The cost of spin 35/2 in Cs²⁰⁺

In atomic units and in the continuum, 35 electrons around a fixed charge 55 have H = Σ (pᵢ²/2 − 55/rᵢ) + Σ 1/rᵢⱼ, with 595 pairs. E is the lowest energy, and E′ the lowest with 35 spins up and 0 down (total spin 35/2). Bound Δ = E′ − E.

Final and intermediate bounds are rounded outwards (lower ones down, upper ones up), with their coefficients rounded in the safe direction. Percentages come from the printed numbers.

1. Bare shells. Each spin has n² places at −3025/(2n²). Freely filled, the shells hold 2, 8, 18, 7. At spin 35/2 they hold 1, 4, 9, 16, 5 up. Without repulsion,
E ≥ −(3025/2)·(2 + 8/4 + 18/9 + 7/16) = −311575/32 ≥ −9737,
E′ ≥ −(3025/2)·(1 + 4/4 + 9/9 + 16/16 + 5/25) = −12705/2 ≥ −6353.

2. Screened shells. Let v = δ/(e^(δr) − 1). Lowering the centrifugal 1/r² to v² + δv makes −55v solvable (Eckart), with levels −(55/n − nδ/2)²/2 for all ℓ < n. Once n²δ ≥ 110 a level counts as 0, which is higher. The two fillings give at least
S = −(55 − δ/2)² − 4(55/2 − δ)² − 9(55/3 − 3δ/2)² = −9075 + 770δ − 49δ²/2, if δ ≥ 55/8, which unbinds n = 4 and leaves 7 of the 35 at zero energy;
S′ = −(1/2)(55 − δ/2)² − 2(55/2 − δ)² − (9/2)(55/3 − 3δ/2)² − 8(55/4 − 2δ)² = −6050 + 825δ − 177δ²/4, if δ ≥ 4.4, which unbinds n = 5 and leaves 5 of the 35 at zero energy.
A cloud with potential Q(1/r − v) turns p²/2 − 55/r into Q/55 of the screened operator plus 1 − Q/55 of the bare one, and each is filled separately.

3. Onsager's inequality. The kernel (1 − e^(−μr))/r < 1/r is positive definite, and completing its square about a potential u(r)/r with u(0) = 0 gives Σ 1/rᵢⱼ ≥ Σ u(rᵢ)/rᵢ − ½∫(u′² + u″²/μ²)dr − 35μ/2. For u = Q(1 − rv) the integral term is Q²(δ + δ³/(5μ²))(15 − π²)/36, and (15 − π²)/36 < 1/7. Here and below, the rows show each energy's best Q from a scan of integers, and one other.
Q = 35, μ = 1.6δ: E ≥ (7/11)S − (4/11)·9737 − (1225/7 + 1225/(35·1.6²) + 35·1.6/2)δ ≥ −9316 + 273.3δ − 15.60δ², at least −8120 for δ = 8.8.
Q = 39, μ = 1.7δ: E ≥ (39/55)S − (16/55)·9737 − (1521/7 + 1521/(35·1.7²) + 35·1.7/2)δ ≥ −9268 + 283.9δ − 17.38δ², at least −8109 for δ = 8.2.
Q = 35, μ = 1.6δ: E′ ≥ (7/11)S′ − (4/11)·6353 − (1225/7 + 1225/(35·1.6²) + 35·1.6/2)δ ≥ −6161 + 308.3δ − 28.16δ², at least −5318 for δ = 5.5.
Q = 39, μ = 1.7δ: E′ ≥ (39/55)S′ − (16/55)·6353 − (1521/7 + 1521/(35·1.7²) + 35·1.7/2)δ ≥ −6139 + 322.9δ − 31.38δ², at least −5309 for δ = 5.1.

4. Trial states. For this bound, take the fillings 1s² 2p⁶ 2s² 3d¹⁰ 3s² 3p⁶ 4f⁷ and 1s¹ 2p³ 2s¹ 3d⁵ 3s¹ 3p³ 4f⁷ 4s¹ 4p³ 4d⁵ 5g⁵, which needn't be the atom's own. Average over determinants and drop exchange. By Newton's theorem each pair repels by at most ⟨1/r⟩ of its later member, so each subshell sees a point charge Z* and can be hydrogenic. Within a nodeless one there is a further factor 1 − C(4n, 2n)/16ⁿ, at most 5/8 for 1s, 0.73 for 2p, 0.78 for 3d, 0.81 for 4f and 0.83 for 5g. Some combination of hydrogenic 3d and 4d is orthogonal to the 3d already chosen, and serves as 4d with energy at most −Z*²/32; likewise for 2s, 3s, 3p, 4s and 4p.
1s²: Z* = 55 − 5/16 = 54.6875, energy −2·54.6875²/2 ≤ −2990
2p⁶: Z* = 55 − 2 − 2.5·0.73 = 51.175, energy −6·51.175²/8 ≤ −1964
2s²: Z* = 55 − 8 − 0.5 = 46.5, energy −2·46.5²/8 ≤ −540
3d¹⁰: Z* = 55 − 10 − 4.5·0.78 = 41.49, energy −10·41.49²/18 ≤ −956
3s²: Z* = 55 − 20 − 0.5 = 34.5, energy −2·34.5²/18 ≤ −132
3p⁶: Z* = 55 − 22 − 2.5 = 30.5, energy −6·30.5²/18 ≤ −310
4f⁷: Z* = 55 − 28 − 3·0.81 = 24.57, energy −7·24.57²/32 ≤ −132
The sum gives E ≤ −7024.
1s¹ (1↑, 0↓): Z* = 55, energy −55²/2 ≤ −1512
2p³ (3↑, 0↓): Z* = 55 − 1 − 0.73 = 53.27, energy −3·53.27²/8 ≤ −1064
2s¹ (1↑, 0↓): Z* = 55 − 4 = 51, energy −51²/8 ≤ −325
3d⁵ (5↑, 0↓): Z* = 55 − 5 − 2·0.78 = 48.44, energy −5·48.44²/18 ≤ −651
3s¹ (1↑, 0↓): Z* = 55 − 10 = 45, energy −45²/18 ≤ −112
3p³ (3↑, 0↓): Z* = 55 − 11 − 1 = 43, energy −3·43²/18 ≤ −308
4f⁷ (7↑, 0↓): Z* = 55 − 14 − 3·0.81 = 38.57, energy −7·38.57²/32 ≤ −325
4s¹ (1↑, 0↓): Z* = 55 − 21 = 34, energy −34²/32 ≤ −36
4p³ (3↑, 0↓): Z* = 55 − 22 − 1 = 32, energy −3·32²/32 = −96
4d⁵ (5↑, 0↓): Z* = 55 − 25 − 2 = 28, energy −5·28²/32 ≤ −122
5g⁵ (5↑, 0↓): Z* = 55 − 30 − 2·0.83 = 23.34, energy −5·23.34²/50 ≤ −54
The sum gives E′ ≤ −4605.

Result: Δ ≥ 7024 − 5309 = 1715 and Δ ≤ 8109 − 4605 = 3504. So the ground state of Cs²⁰⁺ has spin at most 33/2. The bare shells already prove this, with Δ ≥ 671. The interval from 1715 to 3504 is 52.9% as wide as the bare value of Δ, which step 1 puts at 9737 − 6353 = 3384. A numerical mean field gives −7388 and −4870, so Δ ≈ 2518 (uncertified).

Second case. The cost of spin 35/2 in Pt⁴³⁺. 35 electrons around a fixed charge 78 have H = Σ (pᵢ²/2 − 78/rᵢ) + Σ 1/rᵢⱼ, with 595 pairs.

1. Bare shells. Each spin has n² places at −3042/n². Freely filled, the shells hold 2, 8, 18, 7. At spin 35/2 they hold 1, 4, 9, 16, 5 up. Without repulsion,
E ≥ −3042·(2 + 8/4 + 18/9 + 7/16) = −156663/8 ≥ −19583,
E′ ≥ −3042·(1 + 4/4 + 9/9 + 16/16 + 5/25) ≥ −12777.

2. Screened shells. The two fillings give at least
S = −(78 − δ/2)² − 4(39 − δ)² − 9(26 − 3δ/2)² = −18252 + 1092δ − 49δ²/2, if δ ≥ 39/4, which unbinds n = 4 and leaves 7 of the 35 at zero energy;
S′ = −(1/2)(78 − δ/2)² − 2(39 − δ)² − (9/2)(26 − 3δ/2)² − 8(39/2 − 2δ)² = −12168 + 1170δ − 177δ²/4, if δ ≥ 6.24, which unbinds n = 5 and leaves 5 of the 35 at zero energy.

3. Onsager's inequality. The kernel (1 − e^(−μr))/r < 1/r is positive definite, and completing its square about a potential u(r)/r with u(0) = 0 gives Σ 1/rᵢⱼ ≥ Σ u(rᵢ)/rᵢ − ½∫(u′² + u″²/μ²)dr − 35μ/2.
Q = 35, μ = 1.6δ: E ≥ (35/78)S − (43/78)·19583 − (1225/7 + 1225/(35·1.6²) + 35·1.6/2)δ ≥ −18986 + 273.3δ − 11.00δ², at least −17291 for δ = 12.
Q = 38, μ = 1.7δ: E ≥ (19/39)S − (20/39)·19583 − (1444/7 + 1444/(35·1.7²) + 35·1.7/2)δ ≥ −18935 + 281.6δ − 11.94δ², at least −17276 for δ = 12.
Q = 35, μ = 1.6δ: E′ ≥ (35/78)S′ − (43/78)·12777 − (1225/7 + 1225/(35·1.6²) + 35·1.6/2)δ ≥ −12504 + 308.3δ − 19.86δ², at least −11308 for δ = 7.8.
Q = 39, μ = 1.7δ: E′ ≥ (1/2)S′ − (1/2)·12777 − (1521/7 + 1521/(35·1.7²) + 35·1.7/2)δ ≥ −12473 + 322.9δ − 22.13δ², at least −11296 for δ = 7.3.

4. Trial states.
1s²: Z* = 78 − 5/16 = 77.6875, energy −2·77.6875²/2 ≤ −6035
2p⁶: Z* = 78 − 2 − 2.5·0.73 = 74.175, energy −6·74.175²/8 ≤ −4126
2s²: Z* = 78 − 8 − 0.5 = 69.5, energy −2·69.5²/8 ≤ −1207
3d¹⁰: Z* = 78 − 10 − 4.5·0.78 = 64.49, energy −10·64.49²/18 ≤ −2310
3s²: Z* = 78 − 20 − 0.5 = 57.5, energy −2·57.5²/18 ≤ −367
3p⁶: Z* = 78 − 22 − 2.5 = 53.5, energy −6·53.5²/18 ≤ −954
4f⁷: Z* = 78 − 28 − 3·0.81 = 47.57, energy −7·47.57²/32 ≤ −495
The sum gives E ≤ −15494.
1s¹ (1↑, 0↓): Z* = 78, energy −78²/2 = −3042
2p³ (3↑, 0↓): Z* = 78 − 1 − 0.73 = 76.27, energy −3·76.27²/8 ≤ −2181
2s¹ (1↑, 0↓): Z* = 78 − 4 = 74, energy −74²/8 ≤ −684
3d⁵ (5↑, 0↓): Z* = 78 − 5 − 2·0.78 = 71.44, energy −5·71.44²/18 ≤ −1417
3s¹ (1↑, 0↓): Z* = 78 − 10 = 68, energy −68²/18 ≤ −256
3p³ (3↑, 0↓): Z* = 78 − 11 − 1 = 66, energy −3·66²/18 = −726
4f⁷ (7↑, 0↓): Z* = 78 − 14 − 3·0.81 = 61.57, energy −7·61.57²/32 ≤ −829
4s¹ (1↑, 0↓): Z* = 78 − 21 = 57, energy −57²/32 ≤ −101
4p³ (3↑, 0↓): Z* = 78 − 22 − 1 = 55, energy −3·55²/32 ≤ −283
4d⁵ (5↑, 0↓): Z* = 78 − 25 − 2 = 51, energy −5·51²/32 ≤ −406
5g⁵ (5↑, 0↓): Z* = 78 − 30 − 2·0.83 = 46.34, energy −5·46.34²/50 ≤ −214
The sum gives E′ ≤ −10139.

Result: Δ ≥ 15494 − 11296 = 4198 and Δ ≤ 17276 − 10139 = 7137. So the ground state of Pt⁴³⁺ has spin at most 33/2. The bare shells already prove this, with Δ ≥ 2717. The interval from 4198 to 7137 is 43.2% as wide as the bare value of Δ, which step 1 puts at 19583 − 12777 = 6806. A numerical mean field gives −16116 and −10586, so Δ ≈ 5530 (uncertified).